The total spin of the ground state of a Heisenberg magnet on a graph of five sites and seven bonds

Site i has spin sᵢ and spin vector Sᵢ (ħ = 1). How large can the total spin of a ground state be, and how much does a larger spin cost?
  (a) H = 2S₁·S₂ + 2S₁·S₃ + 2S₁·S₄ + 3S₂·S₅ + 2S₃·S₄ + S₃·S₅ + S₄·S₅, with spin 3/2 on sites 1, 3, 4 and 5; 1/2 on site 2
  (b) H = 2S₁·S₂ + 3S₁·S₃ + 3S₁·S₄ + 2S₂·S₅ + 3S₃·S₄ + 3S₃·S₅ + 3S₄·S₅, with spin 1 on sites 1 and 5; 1/2 on sites 2, 3 and 4

Bounds are rounded outwards (lower ones down, upper ones up). Percentages come from the rounded numbers as printed.

(a) First take the state with
  S₂ + S₃ + S₄ (spin 7/2) and S₁ + S₅ (spin 3) coupled to spin 1/2 up, with scalar product −27/2 and ⟨S₁ᶻ⟩ = ⟨S₅ᶻ⟩ = −1/2, ⟨S₂ᶻ⟩ = 3/14, ⟨S₃ᶻ⟩ = ⟨S₄ᶻ⟩ = 9/14
In a group of sites at its largest spin p, Sᵢ acts as sᵢ/p times the group's spin, and an inner bond gives sᵢsⱼ. The moments follow from a rule: if spins p and q are coupled to total spin S with Sᶻ = S, the first has the mean z component [S(S+1) + p(p+1) − q(q+1)]/(2S + 2). This gives ⟨H⟩ = 2·(−27/28) + 2·(−81/28) + 2·(−81/28) + 3·(−27/28) + 2·(9/4) − 81/28 − 81/28 = −495/28 ≤ −17.6785.

If the spins of two groups of sites add up to p ≥ q, the scalar product of their spin vectors is at least −q(p + 1). Over all pairs of a group with total spin S, Σ Sᵢ·Sⱼ = [S(S+1) − Σ sᵢ(sᵢ+1)]/2. Two groups of sites whose spins add up to p and q have, at total spin S, a scalar product of at least [S(S+1) − p(p+1) − q(q+1)]/2. When a block's field μ equals one of its allowed values of S, S(S+1)/2 − μS is least there. A multiplet of spin 5/2 or more has a member with Σᵢ Sᵢᶻ ≥ 5/2. On it, write H as the sum of the left sides in
  (3/5)(−S₂ᶻ) ≥ −3/10
  (3/5)[S₂·S₅ − 2(S₂ + S₅)ᶻ] ≥ (3/5)[(6 − 3/4 − 15/4)/2 − 4] = −39/20
  (13/10)S₂·(S₁ + S₅) ≥ −(13/10)·(1/2)·4 = −13/5
  (1/5)[S₅·(S₂ + S₃) − (3/2)(S₂ + S₃ + S₅)ᶻ] ≥ (1/5)[(15/4 − 15/4 − 6)/2 − 9/4] = −21/20
  (1/5)[S₅·(S₂ + S₄) − (3/2)(S₂ + S₄ + S₅)ᶻ] ≥ −21/20
  (3/10)[(S₁ + S₅)·(S₂ + S₃) − 3(S₁ + S₂ + S₃ + S₅)ᶻ] ≥ (3/10)[(12 − 12 − 6)/2 − 9] = −18/5
  (3/10)[(S₁ + S₅)·(S₂ + S₄) − 3(S₁ + S₂ + S₄ + S₅)ᶻ] ≥ −18/5
  (1/10)[(S₁ + S₅)·(S₂ + S₃ + S₄) − (5/2)(S₁ + S₂ + S₃ + S₄ + S₅)ᶻ] ≥ (1/10)[(35/4 − 12 − 63/4)/2 − 25/4] = −63/40
  (8/5)[S₁·S₃ + S₁·S₄ + S₃·S₄ − (3/2)(S₁ + S₃ + S₄)ᶻ] ≥ (8/5)[(15/4 − 3·(15/4))/2 − 9/4] = −48/5
  (2/5)[S₃·S₄ + S₃·S₅ + S₄·S₅ − (3/2)(S₃ + S₄ + S₅)ᶻ] ≥ (2/5)[(15/4 − 3·(15/4))/2 − 9/4] = −12/5
  (89/20)Σᵢ Sᵢᶻ ≥ 89/8
The shared terms add up: −3/5 − (3/5)·2 − (1/5)·(3/2) − (1/5)·(3/2) − (3/10)·3 − (3/10)·3 − (1/10)·(5/2) + 89/20 = 0 for S₂ᶻ; 3/5 + 13/10 + 1/5 + 1/5 + 3/10 + 3/10 + 1/10 = 3 for S₂·S₅; −(3/5)·2 − (1/5)·(3/2) − (1/5)·(3/2) − (3/10)·3 − (3/10)·3 − (1/10)·(5/2) − (2/5)·(3/2) + 89/20 = 0 for S₅ᶻ; 13/10 + 3/10 + 3/10 + 1/10 = 2 for S₁·S₂; 1/5 + 3/10 + 1/10 + 2/5 = 1 for S₃·S₅, S₄·S₅; −(1/5)·(3/2) − (3/10)·3 − (1/10)·(5/2) − (8/5)·(3/2) − (2/5)·(3/2) + 89/20 = 0 for S₃ᶻ, S₄ᶻ; 3/10 + 1/10 + 8/5 = 2 for S₁·S₃, S₁·S₄; −(3/10)·3 − (3/10)·3 − (1/10)·(5/2) − (8/5)·(3/2) + 89/20 = 0 for S₁ᶻ; 8/5 + 2/5 = 2 for S₃·S₄. So its energy is at least −83/5 = −16.6.

Every ground state therefore has spin at most 3/2, and reaching spin 5/2 costs at least −83/5 + 495/28 = 151/140 ≥ 1.0785. Numerically (uncertified) the two energies are −18.693 and −12.580, so that is 18% of the true cost.

(b) First take the state with
  S₁ + S₅ (spin 2) and S₂ + S₃ + S₄ (spin 3/2) coupled to spin 1/2 up, with scalar product −9/2 and ⟨S₁ᶻ⟩ = ⟨S₅ᶻ⟩ = 1/2, ⟨S₂ᶻ⟩ = ⟨S₃ᶻ⟩ = ⟨S₄ᶻ⟩ = −1/6
This gives ⟨H⟩ = 2·(−3/4) + 3·(−3/4) + 3·(−3/4) + 2·(−3/4) + 3·(1/4) + 3·(−3/4) + 3·(−3/4) = −45/4 = −11.25.

A multiplet of spin 3/2 or more has a member with Σᵢ Sᵢᶻ ≥ 3/2. On it, write H as the sum of the left sides in
  S₁·S₂ − (3/2)(S₁ + S₂)ᶻ ≥ (15/4 − 2 − 3/4)/2 − 9/4 = −7/4
  S₂·S₅ − (3/2)(S₂ + S₅)ᶻ ≥ (15/4 − 3/4 − 2)/2 − 9/4 = −7/4
  (1/2)(S₁ + S₅)·(S₃ + S₄) ≥ −(1/2)·1·3 = −3/2
  (S₁ + S₅)·(S₂ + S₃ + S₄) − (3/2)(S₁ + S₂ + S₃ + S₄ + S₅)ᶻ ≥ (15/4 − 6 − 15/4)/2 − 9/4 = −21/4
  (3/2)[S₁·S₃ + S₁·S₄ + S₃·S₄ − (S₁ + S₃ + S₄)ᶻ] ≥ (3/2)[(2 − 2 − 2·(3/4))/2 − 1] = −21/8
  (3/2)[S₃·S₄ + S₃·S₅ + S₄·S₅ − (S₃ + S₄ + S₅)ᶻ] ≥ (3/2)[(2 − 2·(3/4) − 2)/2 − 1] = −21/8
  (9/2)Σᵢ Sᵢᶻ ≥ 27/4
Here 1 + 1 = 2 for S₁·S₂, S₂·S₅; −1·(3/2) − 1·(3/2) − 3/2 + 9/2 = 0 for S₁ᶻ, S₅ᶻ; −1·(3/2) − 1·(3/2) − 1·(3/2) + 9/2 = 0 for S₂ᶻ; 1/2 + 1 + 3/2 = 3 for S₁·S₃, S₁·S₄, S₃·S₅, S₄·S₅; −1·(3/2) − 3/2 − 3/2 + 9/2 = 0 for S₃ᶻ, S₄ᶻ; 3/2 + 3/2 = 3 for S₃·S₄. So its energy is at least −35/4 = −8.75.

Every ground state therefore has spin 1/2, and reaching spin 3/2 costs at least −35/4 + 45/4 = 5/2 = 2.5. Numerically the two energies are −11.250 and −7.553, so that is 68% of the true cost.